One biased qubit and one mode with rotating-wave coupling

With Pauli matrices X, Y, Z and an untruncated oscillator a, in units of a's quantum,
H = 0.25X + Z + a†a + [(0.8X − 0.8iY)a† + h.c.].
Bound the ground energy E from below, by sums of squares and by constraints on the ground state's moments.

Bounds are rounded outwards (lower ones down, upper ones up). Gaps and percentages come from the printed numbers, unless stated otherwise.

H is real. A Ritz state with up to 4 quanta gives E ≤ −1.29240668, which is S ≈ 0.262 below the uncoupled level at −1.0308. Dropping the square A†A with A = 0.8X − 0.8iY + a leaves −1.28 + 0.25X − 0.28Z, so E ≥ −1.6554, a gap of 1.4 S.

Any other squares A†A may be dropped too, if what remains acts on the qubit alone. Letting A combine a, a† and qubit operators of the same symmetry gives −1.4213, closing 64% of that gap. Further terms in A, the best pair first, with the runners-up in brackets:
Za and Za†: −1.2956, 99% closed (in their place, the pair with Xa would reach about −1.3870 and that with iYa −1.4213).
Xa and Xa†: −1.292447, 99.99% closed (in their place, the pair with iYa would reach about −1.292447).

Pruned and rounded, such a certificate is H = R + Σ Qᵢⱼvᵢ†vⱼ, with Q positive semidefinite and given by its lower triangle:
v = (1, X, iY, Z, a, a†, Za, Za†),
Q = [0.073; 0.062, 0.511; 0.062, −0.361, 0.511; 0.072, 0.062, 0.062, 0.073; −0.059, 0.329, −0.329, −0.059, 0.432; 0.059, 0.071, 0.071, 0.059, 0, 0.068; −0.059, −0.329, 0.329, −0.059, −0.067, 0, 0.432; 0.059, 0.071, 0.071, 0.059, 0, 0.067, 0, 0.068].
Expanding reproduces H's terms with oscillators, here up to adjoints:
Xa: 0.329 + 0.071 + 0.329 + 0.071 = 0.8
iYa: 0.329 + 0.071 + 0.329 + 0.071 = 0.8
a†a: 0.432 + 0.068 + 0.432 + 0.068 = 1
a: −0.059 + 0.059 − 0.059 + 0.059 = 0
Za: −0.059 + 0.059 − 0.059 + 0.059 = 0
Za†a: −2·0.067 + 2·0.067 = 0
What remains is R = −1.304 + 0.002X, whose lowest eigenvalue gives E ≥ −1.306. This short version closes 96% of the first gap.

Allowing every A that is linear in the oscillator is the same as minimizing ⟨H⟩ over moments of degree 2 with all ⟨A†A⟩ ≥ 0, and gives −1.292447. An eigenstate also has ⟨[H, O]⟩ = 0, which that optimum violates. For example, with shares from unrounded bounds:
[H, Xa] = −0.8 − 0.8Z − Xa + 2iYa + 1.6(Za² − Za†a) has the mean −0.0069. Imposed alone, it closes 16% of what is left.
[H, iYa] = −0.8 − 0.8Z + 2Xa − iYa − 0.5Za − 1.6(Za² + Za†a) has the mean 0.0070. Imposed alone, it closes 11% of what is left.
[H, Za] = 0.8X − 0.8iY − 0.5iYa − Za − 1.6(Xa² − Xa†a) − 1.6i(Ya² + Ya†a) has the mean 0.0014. Imposed alone, it closes under 1% of what is left.
A ground state has ⟨O†[H, O]⟩ ≥ 0 as well, since O cannot lower its energy. One case limits the fourth moment:
O = a²: ⟨1.6Xa†²a − 1.6iYa†²a + 2a†²a²⟩ ≤ 0.

In the table O runs over the products whose commutator fits the degree, and ⟨Oᵢ†[H, Oⱼ]⟩ is a positive matrix.
constraints | moments | lower bound | gap/S | time
degree 2: squares | 13 | −1.292447 | 1.5e-4 | 10 ms
and [H, O] | 13 | −1.292436 | 1.1e-4 | 10 ms
and O†[H, O] | 13 | −1.292436 | 1.1e-4 | 20 ms
degree 4: squares alone | 32 | −1.292447 | 1.5e-4 | 20 ms
and O†[H, O] for O = a² | 32 | −1.2924080 | 5.0e-6 | 20 ms
and [H, O] | 32 | −1.29240736 | 2.6e-6 | 20 ms
and O†[H, O] | 32 | −1.29240670 | 7.6e-8 | 30 ms
Squares of degree 4 alone gain nothing, as their quartic terms cannot cancel. The solver's residuals are bounded with the ground state's ‖aᵏψ‖ ≤ 1.6ᵏ, which follows from taking those powers for O. Maximizing ⟨H⟩ under the last row's constraints gives E ≤ −1.2924066 with no trial state.

With ⟨H⟩ held below the Ritz bound, the sixth row encloses these moments of the equal mixture of ground states:
moment | first row's optimum (uncertified) | proved
⟨X⟩ | −0.706 | [−0.7062, −0.7061]
⟨Z⟩ | −0.391 | [−0.3917, −0.3916]
⟨Xa⟩ | −0.493 | [−0.4943, −0.4941]
⟨iYa⟩ | −0.305 | [−0.3028, −0.3027]
⟨a²⟩ | 0.151 | [0.1531, 0.1532]
⟨a†a⟩ | 0.551 | [0.5508, 0.5509]